Josephson array at offset charge 1/2 on the chain: moment bootstrap

On the infinite chain, each site has a phase θ and an integer charge n = −i∂/∂θ. A site has 2 neighbours. With ν = n − 1/2 and θ_ij = θ_i − θ_j,
H = ½ Σ ν_i² + (1/3) Σ_⟨ij⟩ ν_i ν_j − 0.2 Σ_⟨ij⟩ cos θ_ij.
Bound the ground-state energy per site, e.

Bounds and proved ranges are rounded outwards (lower ends down, upper ends up). Gaps come from the rounded bounds.

A first lower bound is an uncertainty relation. Let C + iS = 0.2 Σ_j exp i(θ − θ_j) around a site, so that C² + S² ≤ 0.16. For A = ν − i(5/3)S, A†A ≥ 0 reads ν² ≥ (5/3)C − (25/9)S². Using 2ν_i ν_j ≥ −ν_i² − ν_j², a site's energy is at least (1/6)ν² − ½C ≥ (25/54)C² − (2/9)C − 2/27, so e ≥ −68/675. Using instead ν² ≥ 1/4 and C ≤ 0.4 gives −19/120.

Trial states give the upper bounds 0.0417 from a mean-field product with ⟨n⟩ = 0.00 to 1.00 and |⟨exp iθ⟩| = 0.00; 0.0130 from a product of clusters of 4 sites; 0.0212, 0.0029, 0.0018 and 0.0017 from matrix-product states of bond dimension 2, 4, 8 and 12.

The bootstrap works with the moments of a large periodic lattice's ground state, which stays a ground state when averaged over the space group, complex conjugation, the global phase and (θ, ν) → (−θ, −ν). Let 1 be a neighbour of site 0, and average over the choices. Products are Weyl-ordered. Then
e = ½⟨ν²⟩ + (1/3)⟨ν₀ν₁⟩ − 0.2⟨cos(θ₀ − θ₁)⟩.
Minimizing this under constraints that the ground state obeys gives a lower bound. For any operators O, the matrix ⟨O†O′⟩ is positive (positivity), and ⟨[H, O]⟩ = 0 (stationarity). As no O can lower the energy, the matrix G(O, O′) = ½⟨O†[H, O′] + O′†[H, O]⟩ is positive too (stability). For example,
G(ν, ν) = 0.2⟨cos(θ₀ − θ₁)⟩
G(exp(iθ), exp(iθ)) = 1/2

The first rung is positivity for the operators 1, ν₀, and ν_j and exp ±iθ_0j for the 2 neighbours j of site 0. Later rungs add stationarity and stability, which grow with the moments in use, and these groups of operators (not counting any that the first rung has):
phases (15 operators): exp iθ within seven steps
far (24 operators): ν and exp iθ_ij on bonds with an end within four steps
two-step (6 operators): exp iθ_ik for two-step paths ijk that contain site 0
doubles (18 operators): exp 2iθ_ij on bonds with an end within two steps, and exp ±i(θ_ji + θ_jk) for paths ijk that contain site 0
kicks (38 operators): exp iθ_i times 1, ν_i, ν_j or exp iθ_ij on the same bonds
currents (24 operators): ν_i exp ±iθ_ij there
integers: ⟨O†N(N − 1)O′⟩ is positive for phase factors O, as N = n₀ or n₀ + n_j is a whole number
Each dual certificate is checked in interval arithmetic. Its residual is controlled by a priori bounds from ⟨ν²⟩ ≤ 2.5, which holds because e is at most the energy of n = 0.

Each row keeps the earlier constraints. Where there was a choice, the first column shows the gap that each candidate would leave, and the best was taken. Gaps to 0.0017 are relative to the best trial state's gain over the state n = 0, which is 5/24 − 0.0017 ≈ 0.2066.
gap if added | added | moments | largest matrix | e ≥ | gap | seconds (other candidates excluded)
– | first rung | 7 | 8 | −0.0630 | 31% | 0.01
phases 31%, far 27%, two-step 28%, doubles 23%, kicks 19%, currents 20%, integers 25%, stationarity 31%, stability 31% | kicks | 66 | 38 | −0.0382 | 19% | 0.03
phases 19%, far 18%, two-step 19%, doubles 19%, currents 19%, integers 13%, stationarity 19%, stability 19% | integers | 100 | 38 | −0.0257 | 13% | 0.06
phases 13%, far 11%, two-step 13%, doubles 13%, currents 12%, stationarity 13%, stability 13% | far | 168 | 38 | −0.0212 | 11% | 0.09
phases 11%, two-step 11%, doubles 11%, currents 9.3%, stationarity 11%, stability 10% | currents | 203 | 56 | −0.0175 | 9.3% | 0.1
phases 9.2%, two-step 8.9%, doubles 7.6%, stationarity 9.2%, stability 8.1% | doubles | 241 | 74 | −0.0141 | 7.6% | 0.2
phases 7.6%, two-step 7.3%, stationarity 7.5%, stability 6.8% | stability | 766 | 74 | −0.0124 | 6.8% | 1
phases 6.8%, two-step 6.3%, stationarity 6.6% | two-step | 874 | 80 | −0.0114 | 6.3% | 2
phases 6.3%, stationarity 6.0% | stationarity | 874 | 80 | −0.0107 | 6.0% | 2
– | phases | 948 | 80 | −0.0107 | 6.0% | 2
The last rung has 63 stationarity equations. Its gap is 16% without integers, 9.0% without far, 8.3% without currents, 7.2% without doubles, 7.2% without stability, 6.9% without kicks, 6.6% without two-step, 6.3% without stationarity and still 6.0% without phases.

Some optimal moments of the first and last rungs follow. They are uncertified, and quantities at an optimum use their unrounded values. Extremizing a moment on the last rung, with the energy held below the best trial state's, proves a range for it. A dash marks a first-rung moment that isn't in e.
moment | first rung | last rung | proved range
⟨ν²⟩ | 0.11 | 0.28 | 0.25 to 0.38
⟨cos(θ₀ − θ₁)⟩ | 0.50 | 0.45 | 0.28 to 0.54
⟨ν₀ν₁⟩ | −0.06 | −0.18 | −0.28 to −0.12
⟨cos(2θ₀ − 2θ₁)⟩ | – | 0.03 | −0.06 to 0.16
In all, −0.0107 ≤ e ≤ 0.0017.

With kicks, integers, far, currents and doubles added, at other Josephson couplings:
factor | e ≥ | trial state's e | ⟨ν²⟩
1/4 | 0.0376 | 0.0392 | 0.249 to 0.264
1/2 | 0.0252 | 0.0317 | 0.249 to 0.302
2 | −0.117 | −0.097 | 0.25 to 0.55
4 | −0.371 | −0.353 | 0.36 to 0.79